# Bounds from the two-particle reduced Hamiltonian: two As–H σ bonds of arsine with the three bonds at As in one plane

Arsine (AsH₃, SMILES [AsH3]), with the three bonds at As in one plane. Bond lengths in Å: As–H2, As–H4 1.50. We keep 4 electrons in 4 localized RHF/def2-SVP orbitals, and freeze the other 32. Filled in the mean field: 1 = σ(As–H2), 2 = σ(As–H4). Empty: 3 = σ*(As–H2), 4 = σ*(As–H4).

H = Σ h_pq E_pq + ½ Σ (pq|rs) (E_pq E_rs − δ_qr E_ps), where E_pq = a†_p↑ a_q↑ + a†_p↓ a_q↓. It is defined by these rounded integrals, in units of 10 millihartree, with h_pq = h_qp and (pq|rs) = (qp|rs) = (rs|pq). Any others are zero.
h11 = −176, h22 = −176, h33 = −111, h44 = −111, h12 = −11, h13 = −3, h14 = −5, h23 = −5, h24 = −3, h34 = −10
(11|11) = 57, (11|22) = 28, (11|33) = 50, (11|44) = 29, (22|22) = 57, (22|33) = 29, (22|44) = 50, (33|33) = 49, (33|44) = 30, (44|44) = 49
(12|12) = 1, (13|13) = 12, (14|14) = 2, (23|23) = 2, (24|24) = 12, (34|34) = 2
(11|12) = 1, (11|13) = −6, (11|14) = −2, (11|23) = 4, (11|24) = 5, (11|34) = 1, (22|12) = 1, (22|13) = 5, (22|14) = 4, (22|23) = −2, (22|24) = −6, (22|34) = 1, (33|13) = −8, (33|14) = −1, (33|23) = 3, (33|24) = 4, (33|34) = 1, (44|13) = 4, (44|14) = 3, (44|23) = −1, (44|24) = −8, (44|34) = 1
(12|13) = 2, (12|14) = 1, (12|23) = 1, (12|24) = 2, (12|34) = 1, (13|14) = 1, (13|23) = −1, (13|24) = 1, (13|34) = −1, (14|24) = −1, (14|34) = 1, (23|24) = 1, (23|34) = 1, (24|34) = −1

Proved bounds are rounded outwards, and the gaps between them come from the printed numbers. Means, estimates and other approximate numbers below are rounded one at a time, so a list of them can miss its exact total in the last digit, and one that shows as zero may just be small. The bounds and gains that are used to compare choices come from unrounded coefficients, so a proof with rounded ones can differ from them. Choices that are combined are tuned again together, so their gains do not simply add.

The aim is to bound the lowest energy E of 4 electrons from below, with a proof that diagonalizes only a two-particle matrix.

## A trial state

H is small enough to diagonalize numerically, so we use the ground state and its energy to choose a short trial state, allowing up to nine configurations and 36 determinants in all. For an upper bound, mix these configurations, where |↑↓20⟩ means a†_1↑ a†_2↓ a†_3↑ a†_3↓ acting on the vacuum, and so on:
φ1 = |2200⟩
φ2 = |2002⟩ + |0220⟩
φ3 = |↑↓20⟩ − |↓↑20⟩ + |↑↓02⟩ − |↓↑02⟩
φ4 = |20↑↓⟩ − |20↓↑⟩ + |02↑↓⟩ − |02↓↑⟩
The determinant |2200⟩ has the energy −2·176 − 2·176 + 57 + 57 + 4·28 − 2·1 = −480. By the Slater–Condon rules, the lower triangle of ⟨φi|H + 480|φj⟩ is
φ1: 0
φ2: 24, 248
φ3: 4, −36, 520
φ4: 4, −32, 12, 560
Take ψ = 100 φ1 − 10 φ2 − φ3 − φ4. Then ⟨ψ|H + 480|ψ⟩ = −25056 and ⟨ψ|ψ⟩ = 10208, so E ≤ −480 − 25056/10208 ≤ −482.45.

## Putting every pair in the lowest pair state

Each of N particles belongs to N − 1 pairs, so H is the sum over all pairs of M/(N − 1), where M = h(1) + h(2) + (N − 1) v(1, 2) is Coleman's reduced Hamiltonian for two particles, and v is the repulsion. If M's lowest eigenvalue is m, then M − m is a sum of projectors on pair states, each of which contributes the square of an operator that removes a pair. There are N(N − 1)/2 pairs, so E ≥ N m/2.

Write s12 for the singlet pair state of orbitals 1 and 2, t12 for their triplets, and so on. The diagonal of M is 2 h_pp + (N − 1)(pp|pp) for s_pp, and h_pp + h_qq + (N − 1)((pp|qq) ± (pq|pq)) for s_pq and t_pq. All eigenvalues below include the off-diagonal elements too, and were bounded in exact arithmetic.

With N = 4 electrons, the diagonal is
s11 −181, s12 −265, s13 −101, s14 −194, s22 −181, s23 −194, s24 −101, s33 −75, s34 −126, s44 −75
t12 −271, t13 −173, t14 −206, t23 −206, t24 −173, t34 −138
Its lowest singlet and triplet eigenvalues are at least −274.51 and −273.45, so E ≥ −2·274.51 = −549.02.

The same can be done with the 4 holes. The completely filled state has the energy −134. Holes repel each other as electrons do, and their one-particle matrix is minus the Fock matrix of that state, h′_pq = −h_pq − Σ_r (2 (pq|rr) − (pr|rq)):
h′11 = −80, h′22 = −80, h′33 = −140, h′44 = −140, h′12 = 7, h′13 = 1, h′14 = −1, h′23 = −1, h′24 = 1, h′34 = 6

With N = 4 holes, the diagonal is
s11 11, s12 −73, s13 −34, s14 −127, s22 11, s23 −127, s24 −34, s33 −133, s34 −184, s44 −133
t12 −79, t13 −106, t14 −139, t23 −139, t24 −106, t34 −196
Its lowest singlet and triplet eigenvalues are at least −195.14 and −199.4, so E ≥ −134 − 2·199.4 = −532.8.

Holes do better, so go on with holes. The bound is still about 50.4 below the upper bound.

## Limits on how the pairs can be distributed

From now on let s12 and t12 also stand for the mean numbers of hole pairs in those states, and n1 for the mean number of holes in orbital 1. Counting pairs gives 3 n1 = 2 s11 + Σ_q (s1q + t1q), over q ≠ 1. The bound lets all 6 pairs sit in one state, which fermions can't do. None of these quantities can be negative:
- 3 − Σ s, summed over all singlet states, which is half the excess of the total spin squared over its least value.
- 1 − n_p + s_pp, 2 − n_p − n_q + 2 s_pq and 6 − 3 n_p − 3 n_q + 2 t_pq, from squaring the operators that add a pair of holes (the D condition).
- n_p − 2 s_pp, n_p + s_pq − t_pq and 3 n_p − 3 s_pq − t_pq, from squaring the operators that flip a spin in p, or move a particle from p to q without or with a spin matrix (the G condition).
Subtracting any positive multiples of them from H only lowers it, and changes only the diagonal of M and a constant. Subtracting x s_pq or x t_pq lowers that element by 3x, and subtracting x n_p lowers each element by x for each of its particles in p.

Optimizing all 45 quantities together shows that they could raise the bound to about −505.35 (computed, not proved), and we look for a short proof that comes close to that. We add a few quantities at a time, and stop when the rest would close little of the gap to the upper bound.

## Round 1

The bound so far would be reached by about these numbers of pairs, after sharing out any under 0.1 among the rest:
t14 = 0.16, t23 = 0.17, t34 = 5.67
They imply n ≈ (0.05, 0.06, 1.95, 1.94), against (0.02, 0.02, 1.98, 1.98) in ψ. By itself a quantity can help only if it is negative for these numbers, and it can be used most heavily if it is nearly zero in ψ. Each table has a selection of the quantities not yet subtracted. Of those that are clearly negative, it has up to seven that are most negative compared with their effect on M, and any with Σ s. Of those that are clearly positive, it has the one that is smallest in ψ. The last column is what each quantity would add alone, with the best multiples (computed, not proved).

| quantity | for these numbers | in ψ | gain |
| --- | --- | --- | --- |
| 3 − Σ s | 3.00 | 0.00 | 0.0 |
| 1 − n3 + s33 | −0.95 | 0.01 | 19.0 |
| 1 − n4 + s44 | −0.94 | 0.01 | 19.0 |
| n1 + s14 − t14 | −0.11 | 0.00 | 0.8 |
| n2 + s23 − t23 | −0.11 | 0.00 | 0.8 |
| 2 − n3 − n4 + 2 s34 | −1.89 | 0.00 | 1.5 |
| n3 + s34 − t34 | −3.72 | 0.02 | 2.9 |
| n4 + s34 − t34 | −3.73 | 0.02 | 2.9 |

Optimizing these together, and leaving out those that add little, leads us to subtract
1.5(3 − Σ s) + 17.2(1 − n3 + s33) + 17.3(1 − n4 + s44)

This leaves the constant 39 to pay, and the diagonal of M becomes
s11 15.5, s12 −68.5, s13 −12.3, s14 −105.2, s22 15.5, s23 −105.3, s24 −12.2, s33 −145.7, s34 −145, s44 −145.8
t12 −79, t13 −88.8, t14 −121.7, t23 −121.8, t24 −88.7, t34 −161.5
Its lowest singlet and triplet eigenvalues are at least −166.26 and −166.23, so E ≥ −134 − 2·166.26 − 39 = −505.52.

## Where the slack is

As we saw, all the quantities together give about −505.35. They only change the diagonal of M. The full D, Q and G conditions, whose squares also mix different orbitals, would give about −482.66 with the same limit on the spin (both computed, not proved).

The lower bound is at most 23.07 below the upper bound. Evaluating each nonnegative part in ψ shows where that slack lies.

| part | slack |
| --- | --- |
| 1.5(3 − Σ s) | 0.00 |
| 17.2(1 − n3 + s33) | 0.17 |
| 17.3(1 − n4 + s44) | 0.17 |
| the pairs above the lowest eigenvalue of M | 22.72 |
| rounding of the total and of the rows above | 0.01 |

## Result

So −505.52 ≤ E ≤ −482.45 is proved for this Hamiltonian. The window is 23.07 wide (about 231 millihartree). Diagonalizing in floating point gives E ≈ −482.62, which isn't part of the proof.

# The same method for two As–H σ bonds of arsine with the three bonds at As each 16° out of plane

Arsine (AsH₃, SMILES [AsH3]), with the three bonds at As each 16° out of plane. Bond lengths in Å: As–H2, As–H4 1.50. We keep 4 electrons in 4 localized RHF/def2-SVP orbitals, and freeze the other 32. Filled in the mean field: 1 = σ(As–H2), 2 = σ(As–H4). Empty: 3 = σ*(As–H2), 4 = σ*(As–H4).

H = Σ h_pq E_pq + ½ Σ (pq|rs) (E_pq E_rs − δ_qr E_ps), where E_pq = a†_p↑ a_q↑ + a†_p↓ a_q↓. It is defined by these rounded integrals, in units of 10 millihartree, with h_pq = h_qp and (pq|rs) = (qp|rs) = (rs|pq). Any others are zero.
h11 = −175, h22 = −175, h33 = −111, h44 = −111, h12 = −9, h13 = −2, h14 = −5, h23 = −5, h24 = −2, h34 = −8
(11|11) = 58, (11|22) = 28, (11|33) = 50, (11|44) = 30, (22|22) = 58, (22|33) = 30, (22|44) = 50, (33|33) = 48, (33|44) = 30, (44|44) = 48
(12|12) = 1, (13|13) = 12, (14|14) = 2, (23|23) = 2, (24|24) = 12, (34|34) = 2
(11|12) = 1, (11|13) = −7, (11|23) = 3, (11|24) = 5, (11|34) = 2, (22|12) = 1, (22|13) = 5, (22|14) = 3, (22|24) = −7, (22|34) = 2, (33|13) = −7, (33|23) = 2, (33|24) = 4, (33|34) = 1, (44|13) = 4, (44|14) = 2, (44|24) = −7, (44|34) = 1
(12|13) = 1, (12|14) = 1, (12|23) = 1, (12|24) = 1, (12|34) = 1, (13|14) = 1, (13|23) = −1, (13|24) = 1, (13|34) = −1, (14|23) = 1, (14|24) = −1, (14|34) = 1, (23|24) = 1, (23|34) = 1, (24|34) = −1

The aim is to bound the lowest energy E of 4 electrons from below, with a proof that diagonalizes only a two-particle matrix.

## A trial state

H is small enough to diagonalize numerically, so we use the ground state and its energy to choose a short trial state, allowing up to nine configurations and 36 determinants in all. For an upper bound, mix these configurations, where |↑↓02⟩ means a†_1↑ a†_2↓ a†_4↑ a†_4↓ acting on the vacuum, and so on:
φ1 = |2200⟩
φ2 = |2002⟩ + |0220⟩
φ3 = |↑↓20⟩ − |↓↑20⟩ + |↑↓02⟩ − |↓↑02⟩
The determinant |2200⟩ has the energy −2·175 − 2·175 + 58 + 58 + 4·28 − 2·1 = −474. By the Slater–Condon rules, the lower triangle of ⟨φi|H + 474|φj⟩ is
φ1: 0
φ2: 24, 248
φ3: 4, −28, 508
Take ψ = 50 φ1 − 5 φ2 − φ3. Then ⟨ψ|H + 474|ψ⟩ = −5972 and ⟨ψ|ψ⟩ = 2554, so E ≤ −474 − 5972/2554 ≤ −476.33.

## Putting every pair in the lowest pair state

All eigenvalues below include the off-diagonal elements too, and were bounded in exact arithmetic.

With N = 4 electrons, the diagonal is
s11 −176, s12 −263, s13 −100, s14 −190, s22 −176, s23 −190, s24 −100, s33 −78, s34 −126, s44 −78
t12 −269, t13 −172, t14 −202, t23 −202, t24 −172, t34 −138
Its lowest singlet and triplet eigenvalues are at least −270.78 and −271.91, so E ≥ −2·271.91 = −543.82.

The same can be done with the 4 holes. The completely filled state has the energy −122. Holes repel each other as electrons do, and their one-particle matrix is minus the Fock matrix of that state, h′_pq = −h_pq − Σ_r (2 (pq|rr) − (pr|rq)):
h′11 = −84, h′22 = −84, h′33 = −141, h′44 = −141, h′12 = 5, h′14 = −3, h′23 = −3

With N = 4 holes, the diagonal is
s11 6, s12 −81, s13 −39, s14 −129, s22 6, s23 −129, s24 −39, s33 −138, s34 −186, s44 −138
t12 −87, t13 −111, t14 −141, t23 −141, t24 −111, t34 −198
Its lowest singlet and triplet eigenvalues are at least −193.57 and −200.85, so E ≥ −122 − 2·200.85 = −523.7.

Holes do better, so go on with holes. The bound is still about 47.4 below the upper bound.

## Limits on how the pairs can be distributed

From now on let s12 and t12 also stand for the mean numbers of hole pairs in those states, and n1 for the mean number of holes in orbital 1. Counting pairs gives 3 n1 = 2 s11 + Σ_q (s1q + t1q), over q ≠ 1. None of these quantities can be negative:
- 3 − Σ s, summed over all singlet states, which is half the excess of the total spin squared over its least value.
- 1 − n_p + s_pp, 2 − n_p − n_q + 2 s_pq and 6 − 3 n_p − 3 n_q + 2 t_pq, from squaring the operators that add a pair of holes (the D condition).
- n_p − 2 s_pp, n_p + s_pq − t_pq and 3 n_p − 3 s_pq − t_pq, from squaring the operators that flip a spin in p, or move a particle from p to q without or with a spin matrix (the G condition).
Subtracting x s_pq or x t_pq lowers that element by 3x, and subtracting x n_p lowers each element by x for each of its particles in p.

Optimizing all 45 quantities together shows that they could raise the bound to about −492.82 (computed, not proved), and we look for a short proof that comes close to that.

## Round 1

The bound so far would be reached by about these numbers of pairs, after sharing out any under 0.1 among the rest:
t14 = 0.14, t23 = 0.14, t34 = 5.72
They imply n ≈ (0.05, 0.05, 1.95, 1.95), against (0.02, 0.02, 1.98, 1.98) in ψ. The last column is what each quantity would add alone, with the best multiples (computed, not proved).

| quantity | for these numbers | in ψ | gain |
| --- | --- | --- | --- |
| 3 − Σ s | 3.00 | 0.00 | 0.0 |
| 1 − n3 + s33 | −0.95 | 0.01 | 23.0 |
| 1 − n4 + s44 | −0.95 | 0.01 | 23.0 |
| n1 + s14 − t14 | −0.09 | 0.00 | 0.8 |
| n2 + s23 − t23 | −0.09 | 0.00 | 0.8 |
| 2 − n3 − n4 + 2 s34 | −1.91 | 0.00 | 2.5 |
| n3 + s34 − t34 | −3.77 | 0.02 | 4.9 |
| n4 + s34 − t34 | −3.77 | 0.02 | 4.9 |

Optimizing these together, and leaving out those that add little, leads us to subtract
15.4(1 − n3 + s33) + 15.4(1 − n4 + s44) + 1.1(2 − n3 − n4 + 2 s34)

This leaves the constant 33 to pay, and the diagonal of M becomes
s11 6, s12 −81, s13 −22.5, s14 −112.5, s22 6, s23 −112.5, s24 −22.5, s33 −151.2, s34 −159.6, s44 −151.2
t12 −87, t13 −94.5, t14 −124.5, t23 −124.5, t24 −94.5, t34 −165
Its lowest singlet and triplet eigenvalues are at least −169 and −169, so E ≥ −122 − 2·169 − 33 = −493.

## Where the slack is

As we saw, all the quantities together give about −492.82. They only change the diagonal of M. The full D, Q and G conditions, whose squares also mix different orbitals, would give about −476.57 with the same limit on the spin (both computed, not proved).

The lower bound is at most 16.67 below the upper bound.

| part | slack |
| --- | --- |
| 15.4(1 − n3 + s33) | 0.16 |
| 15.4(1 − n4 + s44) | 0.16 |
| 1.1(2 − n3 − n4 + 2 s34) | 0.00 |
| the pairs above the lowest eigenvalue of M | 16.34 |
| rounding of the total and of the rows above | 0.01 |

## Result

So −493.00 ≤ E ≤ −476.33 is proved for this Hamiltonian. The window is 16.67 wide (about 167 millihartree). Diagonalizing in floating point gives E ≈ −476.51, which isn't part of the proof.

# The same method for two As–H σ bonds of arsine with the three bonds at As each 24° out of plane

Arsine (AsH₃, SMILES [AsH3]), with the three bonds at As each 24° out of plane. Bond lengths in Å: As–H2, As–H4 1.50. We keep 4 electrons in 4 localized RHF/def2-SVP orbitals, and freeze the other 32. Filled in the mean field: 1 = σ(As–H2), 2 = σ(As–H4). Empty: 3 = σ*(As–H2), 4 = σ*(As–H4).

H = Σ h_pq E_pq + ½ Σ (pq|rs) (E_pq E_rs − δ_qr E_ps), where E_pq = a†_p↑ a_q↑ + a†_p↓ a_q↓. It is defined by these rounded integrals, in units of 10 millihartree, with h_pq = h_qp and (pq|rs) = (qp|rs) = (rs|pq). Any others are zero.
h11 = −175, h22 = −175, h33 = −110, h44 = −110, h12 = −9, h14 = −6, h23 = −6, h34 = −5
(11|11) = 58, (11|22) = 29, (11|33) = 49, (11|44) = 30, (22|22) = 58, (22|33) = 30, (22|44) = 49, (33|33) = 47, (33|44) = 31, (44|44) = 47
(12|12) = 1, (13|13) = 12, (14|14) = 2, (23|23) = 2, (24|24) = 12, (34|34) = 2
(11|12) = 1, (11|13) = −8, (11|23) = 3, (11|24) = 5, (11|34) = 2, (22|12) = 1, (22|13) = 5, (22|14) = 3, (22|24) = −8, (22|34) = 2, (33|13) = −7, (33|23) = 2, (33|24) = 4, (33|34) = 1, (44|13) = 4, (44|14) = 2, (44|24) = −7, (44|34) = 1
(12|13) = 1, (12|14) = 1, (12|23) = 1, (12|24) = 1, (12|34) = 1, (13|14) = 1, (13|23) = −1, (13|24) = 1, (13|34) = −1, (14|23) = 1, (14|24) = −1, (14|34) = 1, (23|24) = 1, (23|34) = 1, (24|34) = −1

The aim is to bound the lowest energy E of 4 electrons from below, with a proof that diagonalizes only a two-particle matrix.

## A trial state

H is small enough to diagonalize numerically, so we use the ground state and its energy to choose a short trial state, allowing up to nine configurations and 36 determinants in all. For an upper bound, mix these configurations, where |↑↓20⟩ means a†_1↑ a†_2↓ a†_3↑ a†_3↓ acting on the vacuum, and so on:
φ1 = |2200⟩
φ2 = |2002⟩ + |0220⟩
φ3 = |↑↓20⟩ − |↓↑20⟩ + |↑↓02⟩ − |↓↑02⟩
φ4 = |2↑↓0⟩ − |2↓↑0⟩ + |↑20↓⟩ − |↓20↑⟩
The determinant |2200⟩ has the energy −2·175 − 2·175 + 58 + 58 + 4·29 − 2·1 = −470. By the Slater–Condon rules, the lower triangle of ⟨φi|H + 470|φj⟩ is
φ1: 0
φ2: 24, 242
φ3: 4, −28, 492
φ4: −4, −8, 44, 276
Take ψ = 50 φ1 − 5 φ2 − φ3 + φ4. Then ⟨ψ|H + 470|ψ⟩ = −6270 and ⟨ψ|ψ⟩ = 2558, so E ≤ −470 − 6270/2558 ≤ −472.45.

## Putting every pair in the lowest pair state

All eigenvalues below include the off-diagonal elements too, and were bounded in exact arithmetic.

With N = 4 electrons, the diagonal is
s11 −176, s12 −260, s13 −102, s14 −189, s22 −176, s23 −189, s24 −102, s33 −79, s34 −121, s44 −79
t12 −266, t13 −174, t14 −201, t23 −201, t24 −174, t34 −133
Its lowest singlet and triplet eigenvalues are at least −269.09 and −270.25, so E ≥ −2·270.25 = −540.5.

The same can be done with the 4 holes. The completely filled state has the energy −120. Holes repel each other as electrons do, and their one-particle matrix is minus the Fock matrix of that state, h′_pq = −h_pq − Σ_r (2 (pq|rr) − (pr|rq)):
h′11 = −84, h′22 = −84, h′33 = −141, h′44 = −141, h′12 = 5, h′13 = −1, h′14 = −2, h′23 = −2, h′24 = −1, h′34 = −3

With N = 4 holes, the diagonal is
s11 6, s12 −78, s13 −42, s14 −129, s22 6, s23 −129, s24 −42, s33 −141, s34 −183, s44 −141
t12 −84, t13 −114, t14 −141, t23 −141, t24 −114, t34 −195
Its lowest singlet and triplet eigenvalues are at least −189.73 and −197.37, so E ≥ −120 − 2·197.37 = −514.74.

Holes do better, so go on with holes. The bound is still about 42.3 below the upper bound.

## Limits on how the pairs can be distributed

From now on let s12 and t12 also stand for the mean numbers of hole pairs in those states, and n1 for the mean number of holes in orbital 1. Counting pairs gives 3 n1 = 2 s11 + Σ_q (s1q + t1q), over q ≠ 1. None of these quantities can be negative:
- 3 − Σ s, summed over all singlet states, which is half the excess of the total spin squared over its least value.
- 1 − n_p + s_pp, 2 − n_p − n_q + 2 s_pq and 6 − 3 n_p − 3 n_q + 2 t_pq, from squaring the operators that add a pair of holes (the D condition).
- n_p − 2 s_pp, n_p + s_pq − t_pq and 3 n_p − 3 s_pq − t_pq, from squaring the operators that flip a spin in p, or move a particle from p to q without or with a spin matrix (the G condition).
Subtracting x s_pq or x t_pq lowers that element by 3x, and subtracting x n_p lowers each element by x for each of its particles in p.

Optimizing all 45 quantities together shows that they could raise the bound to about −488.28 (computed, not proved), and we look for a short proof that comes close to that.

## Round 1

The bound so far would be reached by about these numbers of pairs, after sharing out any under 0.1 among the rest:
t14 = 0.13, t23 = 0.12, t34 = 5.75
They imply n ≈ (0.04, 0.04, 1.96, 1.96), against (0.02, 0.02, 1.98, 1.98) in ψ. The last column is what each quantity would add alone, with the best multiples (computed, not proved).

| quantity | for these numbers | in ψ | gain |
| --- | --- | --- | --- |
| 3 − Σ s | 3.00 | 0.00 | 0.0 |
| 1 − n3 + s33 | −0.96 | 0.01 | 20.0 |
| 1 − n4 + s44 | −0.96 | 0.01 | 20.0 |
| n1 + s14 − t14 | −0.09 | 0.00 | 0.7 |
| n2 + s23 − t23 | −0.08 | 0.00 | 0.7 |
| 2 − n3 − n4 + 2 s34 | −1.92 | 0.00 | 2.6 |
| n3 + s34 − t34 | −3.79 | 0.02 | 5.2 |
| n4 + s34 − t34 | −3.79 | 0.02 | 5.2 |

Optimizing these together, and leaving out those that add little, leads us to subtract
12.8(1 − n3 + s33) + 12.7(1 − n4 + s44) + 1.2(2 − n3 − n4 + 2 s34)

This leaves the constant 27.9 to pay, and the diagonal of M becomes
s11 6, s12 −78, s13 −28, s14 −115.1, s22 6, s23 −115, s24 −28.1, s33 −151.4, s34 −162.3, s44 −151.3
t12 −84, t13 −100, t14 −127.1, t23 −127, t24 −100.1, t34 −167.1
Its lowest singlet and triplet eigenvalues are at least −170.3 and −170.29, so E ≥ −120 − 2·170.3 − 27.9 = −488.5.

## Where the slack is

As we saw, all the quantities together give about −488.28. They only change the diagonal of M. The full D, Q and G conditions, whose squares also mix different orbitals, would give about −472.72 with the same limit on the spin (both computed, not proved).

The lower bound is at most 16.05 below the upper bound.

| part | slack |
| --- | --- |
| 12.8(1 − n3 + s33) | 0.14 |
| 12.7(1 − n4 + s44) | 0.13 |
| 1.2(2 − n3 − n4 + 2 s34) | 0.00 |
| the pairs above the lowest eigenvalue of M | 15.78 |

## Result

So −488.50 ≤ E ≤ −472.45 is proved for this Hamiltonian. The window is 16.05 wide (about 161 millihartree). Diagonalizing in floating point gives E ≈ −472.65, which isn't part of the proof.